Contact wells on a line

(a) A particle on the line has H = −d²/dx² − Σgᵢδ(x − xᵢ) (ħ²/2m = 1), with g = (1, −1/2, 1/2, 1/2, −1/2) at the points 0, 1, 2, 4, 6. Enclose the lowest energy E₀.
(b) As in (a), with g = (1, −1/2, 3/2, 1/2, −1/2).
(c) As in (a), with g = (1, −1/2, 3, 1/2, −1/2).

Bounds are rounded outwards (lower ones down, upper ones up). Gaps and percentages come from the rounded numbers as printed.

(a) At fixed values v on the wells, the least ∫(ψ′² + κ²ψ²) is κv·Mv. A stretch of length L adds coth κL to M's diagonal at both ends and −1/sinh κL between them, and a half-line adds 1. So E₀ ≥ −κ² exactly when κM − diag g ≥ 0, and as no off-diagonal entry is positive it is enough that κ(Mv)ᵢ ≥ gᵢvᵢ for one positive v. Rational e^κ makes M rational.

κ = ln(5/2) gives (coth, 1/sinh) = (29/21, 20/21) for L = 1 and (641/609, 200/609) for L = 2. With v = (1, 1, 1, 1, 1),
  (10/7) ln(5/2) ≥ 1, as (Mv)₁ = 50/21 − 20/21 = 10/7
  (6/7) ln(5/2) ≥ −1/2, as (Mv)₂ = −20/21 + 58/21 − 20/21 = 6/7
  (234/203) ln(5/2) ≥ 1/2, as (Mv)₃ = −20/21 + 494/203 − 200/609 = 234/203
  (42/29) ln(5/2) ≥ 1/2, as (Mv)₄ = −200/609 + 1282/609 − 200/609 = 42/29
  (50/29) ln(5/2) ≥ −1/2, as (Mv)₅ = −200/609 + 1250/609 = 50/29
so E₀ ≥ −ln²(5/2) > −0.8396.

κ = ln(5/3) gives (coth, 1/sinh) = (17/8, 15/8) for L = 1 and (353/272, 225/272) for L = 2. With v = (15, 9, 9, 6, 2),
  30 ln(5/3) ≥ 15, as (Mv)₁ = 375/8 − 135/8 = 30
  −(27/4) ln(5/3) ≥ −9/2, as (Mv)₂ = −225/8 + 153/4 − 135/8 = −27/4
  (2439/272) ln(5/3) ≥ 9/2, as (Mv)₃ = −135/8 + 8379/272 − 675/136 = 2439/272
  (1761/272) ln(5/3) ≥ 3, as (Mv)₄ = −2025/272 + 1059/68 − 225/136 = 1761/272
  −(25/68) ln(5/3) ≥ −1, as (Mv)₅ = −675/136 + 625/136 = −25/68
so E₀ ≥ −ln²(5/3) > −0.2610.

κ = ln(8/5) gives (coth, 1/sinh) = (89/39, 80/39) for L = 1 and (4721/3471, 3200/3471) for L = 2. Then v = (5, 3, 3, 2, 1) has Mv = (400/39, −106/39, 782/267, 156/89, 1792/3471), and κv·Mv = (2000/39 − 106/13 + 782/89 + 312/89 + 1792/3471) ln(8/5) < 25 − 9/2 + 9/2 + 2 − 1/2 = Σgv². So E₀ ≤ −ln²(8/5) < −0.2209.

So −0.2610 ≤ E₀ ≤ −0.2209, a gap of 17% of |E₀|. Numerically (uncertified) E₀ ≈ −0.22985. On the same scale the lower bounds −0.8396 and −0.2610 miss it by 265% and 14%, and the upper by 3.9%.

(b) κ = ln(7/2) gives (coth, 1/sinh) = (53/45, 28/45) for L = 1 and (2417/2385, 392/2385) for L = 2. With v = (1, 1, 1, 1, 1),
  (14/9) ln(7/2) ≥ 1, as (Mv)₁ = 98/45 − 28/45 = 14/9
  (10/9) ln(7/2) ≥ −1/2, as (Mv)₂ = −28/45 + 106/45 − 28/45 = 10/9
  (670/477) ln(7/2) ≥ 3/2, as (Mv)₃ = −28/45 + 1742/795 − 392/2385 = 670/477
  (90/53) ln(7/2) ≥ 1/2, as (Mv)₄ = −392/2385 + 4834/2385 − 392/2385 = 90/53
  (98/53) ln(7/2) ≥ −1/2, as (Mv)₅ = −392/2385 + 4802/2385 = 98/53
so E₀ ≥ −ln²(7/2) > −1.570.

κ = ln(11/5) gives (coth, 1/sinh) = (73/48, 55/48) for L = 1 and (7633/7008, 3025/7008) for L = 2. With v = (5, 5, 11, 4, 1),
  (55/8) ln(11/5) ≥ 5, as (Mv)₁ = 605/48 − 275/48 = 55/8
  −(25/8) ln(11/5) ≥ −5/2, as (Mv)₂ = −275/48 + 365/24 − 605/48 = −25/8
  (148951/7008) ln(11/5) ≥ 33/2, as (Mv)₃ = −275/48 + 67067/2336 − 3025/1752 = 148951/7008
  (6191/1752) ln(11/5) ≥ 2, as (Mv)₄ = −33275/7008 + 7633/876 − 3025/7008 = 6191/1752
  (847/2336) ln(11/5) ≥ −1/2, as (Mv)₅ = −3025/1752 + 14641/7008 = 847/2336
so E₀ ≥ −ln²(11/5) > −0.622.

κ = ln 2 gives (coth, 1/sinh) = (5/3, 4/3) for L = 1 and (17/15, 8/15) for L = 2. Then v = (1, 1, 2, 1, 0) has Mv = (4/3, −2/3, 56/15, 6/5, −8/15), and κv·Mv = (4/3 − 2/3 + 112/15 + 6/5) ln 2 < 1 − 1/2 + 6 + 1/2 = Σgv². So E₀ ≤ −ln²2 < −0.480.

So −0.622 ≤ E₀ ≤ −0.480, a gap of 25% of |E₀|. Numerically (uncertified) E₀ ≈ −0.5791. On the same scale the lower bounds −1.570 and −0.622 miss it by 171% and 7.4%, and the upper by 17%.

(c) κ = ln 7 gives (coth, 1/sinh) = (25/24, 7/24) for L = 1 and (1201/1200, 49/1200) for L = 2. With v = (1, 1, 1, 1, 1),
  (7/4) ln 7 ≥ 1, as (Mv)₁ = 49/24 − 7/24 = 7/4
  (3/2) ln 7 ≥ −1/2, as (Mv)₂ = −7/24 + 25/12 − 7/24 = 3/2
  (171/100) ln 7 ≥ 3, as (Mv)₃ = −7/24 + 817/400 − 49/1200 = 171/100
  (48/25) ln 7 ≥ 1/2, as (Mv)₄ = −49/1200 + 1201/600 − 49/1200 = 48/25
  (49/25) ln 7 ≥ −1/2, as (Mv)₅ = −49/1200 + 2401/1200 = 49/25
so E₀ ≥ −ln²7 > −3.787.

κ = ln(9/2) gives (coth, 1/sinh) = (85/77, 36/77) for L = 1 and (6577/6545, 648/6545) for L = 2. With v = (1, 3, 14, 1, 1),
  (54/77) ln(9/2) ≥ 1, as (Mv)₁ = 162/77 − 108/77 = 54/77
  −(30/77) ln(9/2) ≥ −3/2, as (Mv)₂ = −36/77 + 510/77 − 72/11 = −30/77
  (5240/187) ln(9/2) ≥ 42, as (Mv)₃ = −108/77 + 27604/935 − 648/6545 = 5240/187
  (202/385) ln(9/2) ≥ 1/2, as (Mv)₄ = −1296/935 + 13154/6545 − 648/6545 = 202/385
  (162/85) ln(9/2) ≥ −1/2, as (Mv)₅ = −648/6545 + 13122/6545 = 162/85
so E₀ ≥ −ln²(9/2) > −2.263.

κ = ln 4 gives (coth, 1/sinh) = (17/15, 8/15) for L = 1 and (257/255, 32/255) for L = 2. Then v = (0, 0, 1, 0, 0) has Mv = (0, −8/15, 182/85, −32/255, 0), and κv·Mv = (182/85) ln 4 < 3 = Σgv². So E₀ ≤ −ln²4 < −1.921.

So −2.263 ≤ E₀ ≤ −1.921, a gap of 15% of |E₀|. Numerically (uncertified) E₀ ≈ −2.2239. On the same scale the lower bounds −3.787 and −2.263 miss it by 70% and 1.8%, and the upper by 14%.